Free energy of a spin-1 Heisenberg cluster of six sites

Quantum spins a, b, c, d, e, f of size 1 have H = ΣJ S·S′ = a·e + a·f + b·c + b·d + b·e + c·d + c·e + e·f. With ħ and Boltzmann's constant 1, bound F = −T ln Z at T = 1.

Bounds are rounded outwards (lower ones down, upper ones up), and the gaps between them come from the printed numbers.

There are 3⁶ = 729 states. With X = S(S + 1) = 2, the means mₙ of Hⁿ over them are m₁ = 0, m₂ = ΣJ²XX′/3 = (8×2²)/3 = 32/3 and, with three triangles, aef, bcd and bce, m₃ = (2/3)ΣΠ(JX) − ΣJ³XX′/6 = (2/3)(3×8) − 32/6 = 32/3. Exact integer traces give the next ones as 2624/9, 20800/27, 315616/27, 1326416/27.

Adding angular momenta, (a·e + a·f + e·f) ≥ −3, (b·c + b·e + c·e) ≥ −3 and d·(b + c) ≥ −3, so H ≥ −9. Parallel spins give the ceiling 8.

Z/729 is the mean over the spectrum of φ(x) = exp(−x), whose derivatives alternate in sign. A Gauss, Radau or Lobatto rule replaces the spectrum by a few weighted nodes with the same first K moments. It fixes none, one or both of those two ends as nodes, and the others are the roots of an orthogonal polynomial. By Hermite's remainder it overestimates Z if it has a node at −9, and otherwise underestimates it.
K = 2: Radau gives (32/275) φ(−9) + (243/275) φ(32/27) ≈ 942.9 + 0.3, so F ≥ −13.441.
   Radau gives (6/7) φ(−4/3) + (1/7) φ(8) ≈ 3.252 + 5×10⁻⁵, so F ≤ −7.770.
K = 3: Lobatto gives (32/597) φ(−9) + 0.8492 φ(−8/23) + (7/72) φ(8) ≈ 434.3 + 1.2 + 3×10⁻⁵, so F ≥ −12.669.
   Gauss, from the roots of 3x² − 3x − 32, gives 0.5757 φ((3 − √393)/6) + 0.4243 φ((3 + √393)/6) ≈ 9.505 + 0.009, so F ≤ −8.844.
K = 4: Radau, from the roots of 714x² − 1983x − 6112, gives 0.02162 φ(−9) + 0.6689 φ(−1.850) + 0.3095 φ(4.627) ≈ 175.2 + 4.3 + 0.003, so F ≥ −11.782.
   Radau, from the roots of 51x² + 90x − 356, gives 0.3983 φ(−3.668) + 0.5499 φ(1.903) + (47/907) φ(8) ≈ 15.60 + 0.08 + 2×10⁻⁵, so F ≤ −9.344.
K = 5: Lobatto, from the roots of 1779x² + 512x − 13332, gives 0.0096585 φ(−9) + 0.4950 φ(−2.885) + 0.4530 φ(2.597) + 0.04230 φ(8) ≈ 78.26 + 8.86 + 0.03 + 1×10⁻⁵, so F ≥ −11.060.
   Gauss, from the roots of 423x³ − 924x² − 10638x + 5344, gives 0.27380 φ(−4.3178) + 0.5763 φ(0.4864) + 0.1499 φ(6.016) ≈ 20.541 + 0.354 + 0.0004, so F ≤ −9.631.
K = 6: Radau, from the roots of x³ − 4.184x² − 19.60x + 29.75, gives 0.004887 φ(−9) + 0.3706 φ(−3.588) + 0.5140 φ(1.276) + 0.1105 φ(6.496) ≈ 39.60 + 13.40 + 0.14 + 0.0002, so F ≥ −10.565.
   Radau, from the roots of x³ + 1.9653x² − 17.826x − 16.333, gives 0.17427 φ(−4.9157) + 0.5184 φ(−0.8698) + 0.2754 φ(3.820) + 0.03195 φ(8) ≈ 23.77 + 1.24 + 0.01 + 1×10⁻⁵, so F ≤ −9.811.

Twenty traces took 0.2 s. Gaps are relative to −T ln 729 − F, which is 3.36 at the last row's midpoint, and some odd K are skipped.
K | F ≥ | F ≤ | gap
6 | −10.565 | −9.811 | 22%
7 | −10.203 | −9.886 | 9.4%
8 | −10.056 | −9.927 | 3.8%
9 | −9.986 | −9.943 | 1.3%
10 | −9.964 | −9.949 | 0.45%
12 | −9.9531 | −9.9520 | 0.033%
14 | −9.952305 | −9.952240 | 0.0019%
16 | −9.9522569 | −9.9522537 | 9.5×10⁻⁵%
For the lower bound at K = 6, the bond-by-bond floor −16 gives −13.776, and the floor −7.01 from a certified diagonalization gives −10.155.

The susceptibility has χT = tr M²e^(−H/T)/Z, with M = ΣSᶻ. The same rules bound that trace, on the spectrum weighted by M², and it is divided by the opposite bound on Z. The mean of M² over all states is ΣX/3 = 4, that of M²H is (2/9)ΣJXX′ = 64/9, and higher powers of H give 512/9, 800/3, 169408/81, 3227008/243. With K = 12:
T | F ≥ | F ≤ | χT ≥ | χT ≤
4 | −27.568 | −27.567 | 2.640 | 2.641
2 | −15.308 | −15.307 | 1.900 | 1.901
1 | −9.954 | −9.952 | 1.203 | 1.208
1/2 | −8.07 | −7.92 | 0.51 | 1.14
1/4 | −8.31 | −7.17 | 0.003 | no useful bound